Temple and Lehmann bounds for a sum of two powers in the d wave

In the continuum in three dimensions, H = −∇² + V(r) (ħ = 1, mass ½), with V(r) = r − 4/√r. Bound the lowest level E with ℓ = 2, using N-term polynomials in r times r³ e^(−1.5r) or in r² times r³ e^(−0.25r²) as reduced radial functions. Errors are relative to the kinetic energy.

Bounds are rounded outwards (lower ones down, upper ones up), and Temple's parameter ρ is rounded down. Errors and the gap come from the printed numbers.

Temple's bound, E ≥ ⟨H⟩ − σ²/(ρ − ⟨H⟩) with σ² = ⟨H²⟩ − ⟨H⟩², follows from (H − E)(H − ρ) ≥ 0. It needs a ρ above ⟨H⟩ and no higher than the rest of this sector's spectrum. Interval arithmetic shows V + 6/r² ≥ 6.4176 + 0.17976924/sinh²(0.21r) − 8.0262 sech²(0.21r). That Pöschl–Teller potential, a constant plus α²s(s − 1)/sinh²(αr) − α²b(b + 1) sech²(αr) with α = 0.21, s = 2.58 and b = 13, adds −α²(b − s − 2n)² to that constant for n nodes. It therefore has its second level at 6.4176 − (0.21·8.42)² ≈ 3.291, so take ρ = 3.29. For reference, node counting gives 1.6941707 < E < 1.6941708, with a kinetic energy near 1.89. The tables give the N-term Ritz upper bound, that state's variance and Temple bound, and Lehmann's lower bound. Brackets give errors from the middle of the node count's interval.

For u = r³ e^(−1.5r), Hu/u = 9/r − 4/√r − 2.25 + r. ⟨1/r⟩ = 1/2 = 0.5, ⟨1/√r⟩ = 231√3 √π/1024 ≈ 0.6925443 and ⟨r⟩ = 7/3 ≈ 2.333333, so ⟨H⟩ ≈ 1.81316. The square is 81/r² − 72/r^(3/2) − 24.5/r + 18/√r + 23.0625 − 8√r − 4.5r + r², so ⟨H²⟩ ≈ 24.3000 − 27.1981 − 12.2500 + 12.4658 + 23.0625 − 12.0041 − 10.5000 + 6.2222 ≈ 4.0983 and σ² ≈ 0.8108. Temple subtracts 0.8108/1.477 ≈ 0.5490.
With u normalized and ru added, the matrices of 1, H and H² are S ≈ [[1, 2.33333], [2.33333, 6.22222]], H ≈ [[1.81316, 3.97017], [3.97017, 11.6615]] and G ≈ [[4.09831, 6.67045], [6.67045, 23.8758]]. From the unrounded entries, Ritz's equation is λ² − 5.67763λ + 6.91962 ≈ 0. Lehmann's bound, the best Temple bound in the span, is the root below ρ of det(G − ρH − λ(H − ρS)), here λ² − 13.0978λ + 18.9579 ≈ 0.
N | Ritz | its σ² | its Temple bound | Lehmann
1 | 1.82 (6.7%) | 0.811 | 1.26 (23%) | 1.26 (23%)
2 | 1.772 (4.1%) | 0.351 | 1.54 (8.2%) | 1.657 (2.0%)
3 | 1.6987 (0.24%) | 0.0346 | 1.676 (0.96%) | 1.684 (0.54%)
4 | 1.6979 (0.20%) | 0.0488 | 1.667 (1.4%) | 1.6879 (0.33%)
6 | 1.694228 (0.0030%) | 0.001287 | 1.69342 (0.040%) | 1.69378 (0.021%)
8 | 1.694184 (0.00070%) | 0.000199 | 1.69405 (0.0064%) | 1.694112 (0.0031%)
At N = 8 (0.1 s), the Ritz state's innermost 1% of probability carries 48% of σ², and its outermost 1% carries 34%. The node count's ρ = 3.34 would take Lehmann's bound to 1.694149 (0.0012%).

For u = r³ e^(−0.25r²), Hu/u = −4/√r + 3.5 + r − 0.25r². ⟨1/√r⟩ ≈ 0.645030, ⟨r⟩ = 3.2√2/√π ≈ 2.55323 and ⟨r²⟩ = 7, so ⟨H⟩ ≈ 1.72311. The square is 16/r − 28/√r + 12.25 − 8√r + 7r + 2r^(3/2) − 0.75r² − 0.5r³ + 0.0625r⁴, so ⟨H²⟩ ≈ 6.808615 − 18.060840 + 12.250000 − 12.661556 + 17.872614 + 8.385390 − 5.250000 − 10.212922 + 3.937500 ≈ 3.06880 and σ² ≈ 0.09969. Temple subtracts 0.09969/1.567 ≈ 0.06362.
Adding r²u gives S ≈ [[1, 7], [7, 63]], H ≈ [[1.72311, 12.4051], [12.4051, 136.957]] and G ≈ [[3.0688, 23.1211], [23.1211, 339.019]]. From the unrounded entries, Ritz's equation is λ² − 5.13156λ + 5.86472 ≈ 0. Lehmann's is λ² − 6.73540λ + 8.42472 ≈ 0.
N | Ritz | its σ² | its Temple bound | Lehmann
1 | 1.7232 (1.5%) | 0.0997 | 1.659 (1.9%) | 1.659 (1.9%)
2 | 1.7182 (1.3%) | 0.0952 | 1.657 (2.0%) | 1.659 (1.9%)
3 | 1.6992 (0.27%) | 0.0341 | 1.677 (0.91%) | 1.6860 (0.43%)
4 | 1.6968 (0.14%) | 0.0222 | 1.682 (0.64%) | 1.6860 (0.43%)
6 | 1.69477 (0.032%) | 0.00796 | 1.6897 (0.24%) | 1.6906 (0.19%)
8 | 1.694369 (0.010%) | 0.003622 | 1.6920 (0.11%) | 1.6923 (0.099%)
At N = 8 (0.1 s), the Ritz state's innermost 1% of probability carries 60% of σ², and its outermost 1% carries 8%.

With ρ = 3.29, the tables give at best 1.694112 ≤ E ≤ 1.694184, a gap of 0.0038%.